The ground state's angular momentum in a quantum ring in a non-uniform field

The Hamiltonian H = (−i∇ − A)² acts on the continuum ring 1/3 < r < 1, with ∂ψ/∂r = 0 at r = 1/3 and ψ = 0 at r = 1. The field is B = 8 − 16r², in the hole too, so A_φ = 4r − 4r³. Which angular factor e^(imφ) has the lowest level E, and what is E?

Bounds are rounded outwards (lower ones down, upper ones up). Gaps come from the printed numbers.

The enclosed flux is Φ = 4r² − 4r⁴ quanta, and sector m has the potential (m − Φ)²/r². Since 0 ≤ Φ ≤ 1, any m < 0 or m > 1 has a higher potential everywhere than the nearer of those two, and can't be lowest. Put r = 1/3 + (2/3)x and call the radial function f(x). For f > 0 obeying the boundary conditions, a sector's lowest level lies within the range of Hf/f (Barta). When its numerator and denominator are expanded in x^j(1 − x)^(n − j), with n the larger degree, Hf/f is a weighted mean of the ratios of their coefficients. Numerical solutions suggest separating the sectors at 9.7.

m = 1: Hf = [−(6561 + 26244x + 26244x²)f″ − (13122 + 26244x)f′ + (9604 − 43904x + 31360x² + 93184x³ − 80384x⁴ − 106496x⁵ + 40960x⁶ + 65536x⁷ + 16384x⁸)f]/(2916 + 11664x + 11664x²), with f′(0) = 0.
  f = (1 − x)(9 + 9x − x² − 9x³ + 4x⁴), f′ = −20x − 24x² + 52x³ − 20x⁴,
  Hf/f = (54414 + 231192x + 677963x² + 387689x³ − 526752x⁴ − 558240x⁵ − 305664x⁶ + 540288x⁷ + 333312x⁸ − 178176x⁹ − 110592x¹⁰ + 28672x¹¹ + 16384x¹²)/(6561 + 32805x + 51759x² + 16767x³ − 26244x⁴ − 14580x⁵ + 11664x⁶).
The ratios are 54414/6561 ≈ 8.29, 884160/111537 ≈ 7.93, 6812399/845640 ≈ 8.06, 31853959/3782052 ≈ 8.42, 98552394/11114334 ≈ 8.87, 209929356/22612122 ≈ 9.28, 313064946/32670864 ≈ 9.58, 327087234/33802272 ≈ 9.68, 236488086/24882957 ≈ 9.50, 115447356/12729069 ≈ 9.07, 36472599/4304016 ≈ 8.47, 6816879/866052 ≈ 7.87, 590490/78732 ≈ 7.50, all below 9.7.

m = 0: Hf = [−(6561 + 13122x)f″ − 13122f′ + (4096 + 20480x + 21504x² − 32768x³ − 56320x⁴ + 6144x⁵ + 28672x⁶ + 8192x⁷)f]/(2916 + 5832x).
  f = (1 − x)(7 + 7x − 6x² + 2x³ − x⁴), f′ = −26x + 24x² − 12x³ + 5x⁴,
  Hf/f = (99629 + 355017x + 49363x² + 67257x³ − 357888x⁴ − 66048x⁵ + 247296x⁶ + 70656x⁷ − 23040x⁸ + 1024x⁹ − 6144x¹⁰ − 4096x¹¹)/(10206 + 30618x + 11664x² − 14580x³ + 4374x⁴ − 2916x⁵).
The ratios are 99629/10206 ≈ 9.76, 1450936/142884 ≈ 10.15, 9079128/879174 ≈ 10.33, 32926074/3152196 ≈ 10.45, 77436846/7349778 ≈ 10.54, 124040592/11744190 ≈ 10.56, 137814372/13158450 ≈ 10.47, 106149204/10356174 ≈ 10.25, 55839213/5616216 ≈ 9.94, 19438056/1998918 ≈ 9.72, 4172796/419904 ≈ 9.94, 433026/39366 ≈ 11.00, all above 9.7.

So the ground state has m = 1. Polynomials fitted to flatten Hf/f about the numerical energies, checked exactly, for it and for m = 0, which lies about 1.47 higher:
degree | E ≥ | E ≤ | m = 0 level ≥ | ≤ | E's gap/splitting | seconds
3 | 8.3 | 11.1 | 9.1 | 10.7 | 1.9 | 0.01
4 | 8.3 | 11.2 | 8.8 | 10.8 | 2.0 | 0.02
6 | 8.58 | 9.04 | 10.15 | 10.40 | 0.31 | 0.02
8 | 8.791 | 8.815 | 10.268 | 10.285 | 0.016 | 0.02
11 | 8.8020 | 8.8032 | 10.27628 | 10.27662 | 8.2e-4 | 0.02
15 | 8.802560 | 8.802571 | 10.2764515 | 10.2764539 | 7.5e-6 | 0.06

The candidate sectors' lowest levels are about 10.276 (m = 0) and 8.803 (m = 1).

The lowest sector as B is scaled:
factor | m | lower | upper
0.3 | 0 | 8.4661 | 8.4662
0.55 | 0 | 8.8890 | 8.8891
0.85 | 1 | 9.0520 | 9.0522
1 | 1 | 8.8025 | 8.8026
1.1 | 1 | 8.6852 | 8.6853
So E is lower at factor 1 than at 0.85, although the field is stronger.